Slowest relaxation of exchange of quanta between equally spaced levels

N particles react by
A + C ⇌ 2B, k = 2 forward, 8 back
A + D ⇌ B + C, k = 3 forward, 3 back
A + E ⇌ B + D, k = 1 forward, 4 back
A + E ⇌ 2C, k = 1 forward, 1 back
B + D ⇌ 2C, k = 4 forward, 1 back
B + E ⇌ C + D, k = 3 forward, 3 back
C + E ⇌ 2D, k = 1 forward, 4 back
at rates k·nn′/N, or k·n(n − 1)/N for like reactants. Bound the master equation's least nonzero decay rate Δ, over all compositions, as N → ∞.

All bounds are rounded outwards (lower ones down, upper ones up).

Write dp/dt = −Hp/N. Detailed balance holds at A:B:C:D:E = 2:1:2:1:2, so H is similar to a sum of positive terms hᵢⱼ, one for each pair of particles. It conserves n(B) + 2n(C) + 3n(D) + 4n(E). Two particles: H = [[2,−16], [−2,16]] on AC,BB; H = [[3,−3], [−3,3]] on AD,BC; H = [[2,−4,−2], [−1,8,−2], [−1,−4,4]] on AE,BD,CC; H = [[3,−3], [−3,3]] on BE,CD; H = [[1,−8], [−1,8]] on CE,DD; and H = 0 on any other pair. So a pair term has norm 18.

Upper bounds. The fractions obey a′ = −2ac − 3ad − 2ae + 8b² + 3bc + 4bd + c², b′ = 4ac + 3ad + ae − 16b² − 3bc − 8bd − 3be + c² + 3cd, c′ = −2ac + 3ad + 2ae + 8b² − 3bc + 8bd + 3be − 4c² − 3cd − ce + 4d², d′ = −3ad + ae + 3bc − 8bd + 3be + c² − 3cd + 2ce − 8d², e′ = −2ae + 4bd − 3be + c² + 3cd − ce + 4d². Near an equilibrium, linear observables are eigenfunctions up to an error of order 1/√N, so each nonzero eigenvalue x of the linearized dynamics is at least Δ. Among the species present, its matrix is minus the Jacobian. For absent species it is instead minus the rate matrix of one such particle in that background, which counts as lost when a reaction leaves two of them. A search for equilibria with low x gave these examples. By composition A:B:C:D:E,
1:0:0:0:0 has [[0,0,0,0,0], [0,0,0,0,0], [0,0,2,0,0], [0,0,0,3,0], [0,0,0,0,2]], x²(x − 2)²(x − 3) = 0, so Δ ≤ 2.
0:0:0:0:1 has [[2,0,0,0,0], [0,3,0,0,0], [0,0,1,0,0], [0,0,0,0,0], [0,0,0,0,0]], x²(x − 1)(x − 2)(x − 3) = 0, so Δ ≤ 1.
1:3:36:108:1296 has [[2988,−588,−79,−9,2], [−1764,4956,−391,−87,8], [−2844,−4692,1919,−783,25], [−972,−3132,−2349,1863,−82], [2592,3456,900,−984,47]]/1444, so Δ ≤ 1.809.
2:1:2:1:2 has [[11,−26,−3,2,4], [−13,52,−12,−4,1], [−3,−24,28,−16,−5], [1,−4,−8,36,−9], [4,2,−5,−18,9]]/8, x²(64x³ − 1088x² + 5769x − 9396) = 0, so Δ ≤ 3.174.
1:1:4:4:16 has [[52,−44,−9,−1,2], [−44,124,−21,−7,2], [−36,−84,65,−31,−1], [−4,−28,−31,87,−12], [32,32,−4,−48,9]]/26, x²(676x³ − 8762x² + 35914x − 46113) = 0, so Δ ≤ 2.622.

Lower bounds. H² sums products of pair terms that coincide (≥ 0), share one particle (T) or are disjoint (R ≥ 0). If T + tR ≥ κH for n particles and some fixed t, averaging over the n-subsets of N particles gives T + tR(n − 3)/(N − 3) ≥ κH(N − 2)/(n − 2). For large N the left side is at most H², so Δ ≥ κ/(n − 2). For n = 3, κ is the least generalized eigenvalue away from the zero mode. On the classes of connected states on which H acts:
AAC,ABB: H = [[4,−16], [−4,16]], T = [[8,−32], [−8,32]], κ = 2
AAD,ABC,BBB: H = [[6,−3,0], [−6,5,−48], [0,−2,48]], T = [[18,−15,144], [−30,85,−1680], [12,−70,1536]], κ² − 35κ + 90 = 0, κ = (35 − √865)/2
AAE,ABD,ACC,BBC: H = [[4,−4,−2,0], [−2,11,−2,−6], [−2,−4,8,−16], [0,−3,−4,22]], T = [[8,−20,−12,56], [−10,61,12,−130], [−12,24,42,−168], [14,−65,−42,242]], 5κ³ − 81κ² + 254κ − 188 = 0, κ = 1.100
ABE,ACD,BBD,BCC: H = [[5,−3,−8,−2], [−3,8,−16,−6], [−1,−2,32,−2], [−1,−3,−8,10]], T = [[16,1,−168,8], [1,51,−280,−34], [−21,−35,640,−48], [4,−17,−192,74]], 28κ³ − 809κ² + 5363κ − 8193 = 0, κ = 2.205
ACE,ADD,BBE,BCD,CCC: H = [[5,−8,−16,−4,−6], [−1,14,0,−3,0], [−2,0,22,−3,0], [−1,−6,−6,14,−6], [−1,0,0,−4,12]], T = [[20,−56,−120,52,−66], [−7,114,34,−62,24], [−15,34,210,−82,30], [13,−124,−164,148,−84], [−11,32,40,−56,96]], 127κ⁴ − 3836κ³ + 38065κ² − 146830κ + 173568 = 0, κ = 2.101
ADE,BCE,BDD,CCD: H = [[5,−3,−8,−2], [−3,7,−8,−6], [−1,−1,24,−2], [−1,−3,−8,10]], T = [[16,−4,−128,8], [−4,39,−104,−44], [−16,−13,384,−38], [4,−22,−152,74]], 20κ³ − 502κ² + 3209κ − 4944 = 0, κ = 2.280
AEE,BDE,CCE,CDD: H = [[4,−4,−2,0], [−2,11,−2,−6], [−2,−4,6,−8], [0,−3,−2,14]], T = [[8,−20,−8,40], [−10,61,4,−98], [−8,8,20,−64], [10,−49,−16,122]], 3κ³ − 41κ² + 116κ − 80 = 0, κ = 1.048
BEE,CDE,DDD: H = [[6,−3,0], [−6,4,−24], [0,−1,24]], T = [[18,−12,72], [−24,31,−456], [6,−19,384]], κ² − 19κ + 45 = 0, κ = (19 − √181)/2
CEE,DDE: H = [[2,−8], [−2,8]], T = [[2,−8], [−2,8]], κ = 1
So Δ ≥ 1.

Lower bounds on Δ as n grows. Knabe's version uses only the n-particle gap ε and the pair term's norm, and the other columns are κ/(n − 2):
n | largest matrix | gap ε of H ≥ | Knabe (ε − 18)/(n − 2) | t = 0 | t = 1 | t = 100 | seconds
3 | 5 | 5.815 | none | 1 | 1 | 1 | 0.09
4 | 8 | 7.326 | none | 1 | 1 | 1 | 0.1
5 | 12 | 8.871 | none | 1 | 1 | 1 | 0.1
7 | 24 | 12.03 | none | 1 | 1 | 1 | 0.3
10 | 55 | 16.88 | none | 1 | 1 | 1 | 0.9
15 | 150 | 21.99 | 0.306 | 0.999999 | 0.999999 | 0.999999 | 2

So Δ = 1 exactly. A worst state (uncertified) at n = 15, t = 100 has mean composition ≈0:≈0:4:5:91%, against 0:0:0:0:100% for the best equilibrium above.